Quantum bond vibrations in a C₂₂H₁₆⁺ skeleton with two six-membered rings and two eight-membered rings

In a Su–Schrieffer–Heeger model without Coulomb terms, 21 π electrons in all, each of spin ½, move on 22 carbon atoms, bonded along 1–2–3–4–5–6–7–8–9–10–11–12–1, 4–11, 6–22–21–20–19–18–17–7, 9–16–15–14–13–10. The one-electron matrix h has −t on each of the 25 bonds, and each t is the coordinate of its own untruncated oscillator, with the potential (t − 1)²/κ and the quantum ω. In units of an unstrained bond's hopping, κ = 0.4 and ω = 0.2. Enclose the ground energy E, counted from the free oscillators' zero-point energy.

Bounds are rounded outwards (lower ones down, upper ones up), and both terms of a bond's energy are rounded so as to lower it. The tables' gaps come from the printed numbers.

At t = 1, det(x + h) = (x¹¹ + 3x¹⁰ − 8x⁹ − 27x⁸ + 20x⁷ + 83x⁶ − 17x⁵ − 105x⁴ + 3x³ + 49x² − x − 4)(x¹¹ − 3x¹⁰ − 8x⁹ + 27x⁸ + 20x⁷ − 83x⁶ − 17x⁵ + 105x⁴ + 3x³ − 49x² − x + 4). The occupied Hückel levels are −2.447, −2.122, −2.023, −1.647, −1.521, −1.319, −1.251, −1.104, −0.814, −0.335, −0.306, the last singly, which before rounding give −29.471. A Lewis structure that doubles 1–12, 2–3, 4–5, 6–22, 7–17, 8–9, 10–11, 13–14, 15–16, 18–19, at t = 1.4, gives E ≤ −10·2.4 = −24.

At any geometry the electrons' energy is at least −tr|X| − μ, with X = h − μ, and tr|X| ≤ tr(A + XA⁻¹X)/2 for every matrix A > 0. That is quadratic in the t's, so H lies above a set of softened harmonic oscillators. For μ = 0 and a diagonal A, each atom adds −A/2. A bond gains −ct², with c the mean of 1/A on its two atoms, and its ground energy is −c/(1 − κc) + (ω/2)(√(1 − κc) − 1).
A = 1.9, as in McClelland's bound, gives E ≥ −22·0.95 − 25(0.6667 + 0.0112) = −37.8475. Better, take A = 1.8 on the 16 atoms with two bonds and 2.2 on the six atoms with three bonds:
eleven bonds of type 2–2: c = 5/9, 1 − κc = 7/9, energy −0.7143 − 0.0119
ten bonds of type 2–3: c = 50/99, 1 − κc = 79/99, energy −0.633 − 0.0107
four bonds of type 3–3: c = 5/11, 1 − κc = 9/11, energy −0.5556 − 0.0096
So E ≥ −(16·1.8 + 6·2.2)/2 − 11·0.7262 − 10·0.6437 − 4·0.5652 = −37.686.

From above, relaxing the bonds to t = 1 + κp, with p the bond order, moves the levels to −2.99, −2.60, −2.52, −2.04, −1.91, −1.63, −1.55, −1.36, −1.04, −0.48, −0.38, at an elastic cost of 3.576. From the unrounded levels, that determinant gives E ≤ −33.036, and mixing in states with one phonon and one electron–hole pair gives E ≤ −33.148 (40 ms). The tables give upper minus lower bound relative to the upper bound's gain over Hückel, here 3.677. The choice A = |X|, with μ at the Fermi level, makes the inequality exact at one geometry, but here μ lies on the half-filled level, so |X| is singular. The first two rows are worked above, and the last bound is a separate certificate with a full matrix A.
A | E ≥ | gap
a number | −37.8475 | 128%
by number of bonds | −37.686 | 123%
optimized (20 ms) | −33.734 | 16%

The optimized A leaves frequencies of 0.61 to 0.90 times ω. Against the determinant it loses 0.698, 27% of that in the potential's minimum and 73% in zero-point energy, while the phonon admixture gains 0.112. Uncertified:
bonds | relaxed t | mean t in the lower bound
1–2, 10–13, 11–12, 14–15 | 1.26 | 1.25
1–12, 13–14 | 1.26 | 1.27
2–3, 15–16 | 1.27 | 1.27
3–4, 9–16 | 1.24 | 1.23
4–5, 8–9 | 1.18 | 1.19
4–11, 9–10 | 1.22 | 1.21
5–6, 7–8 | 1.28 | 1.26
6–7 | 1.12 | 1.14
6–22, 7–17 | 1.22 | 1.20
10–11 | 1.14 | 1.16
17–18, 21–22 | 1.25 | 1.27
18–19, 20–21 | 1.26 | 1.23
19–20 | 1.23 | 1.26

one change | range of relaxed t | E ≥, optimized A | E ≤ | gap
ω = 0.03 | as above | −33.232 | −33.056 | 4.9%
ω = 0.3 | as above | −33.979 | −33.193 | 21%
ω = 0.5 | as above | −34.431 | −33.272 | 30%
ω = 1 | as above | −35.451 | −33.424 | 51%
κ = 0.1 | 1.03 to 1.07 | −30.623 | −30.394 | 25%
κ = 0.2 | 1.06 to 1.14 | −31.677 | −31.314 | 20%
κ = 0.3 | 1.09 to 1.21 | −32.711 | −32.232 | 17%
κ = 1.2 | 1.43 to 2.04 | −41.768 | −40.488 | 12%
κ = 1.5 | 1.48 to 2.34 | −44.769 | −43.277 | 11%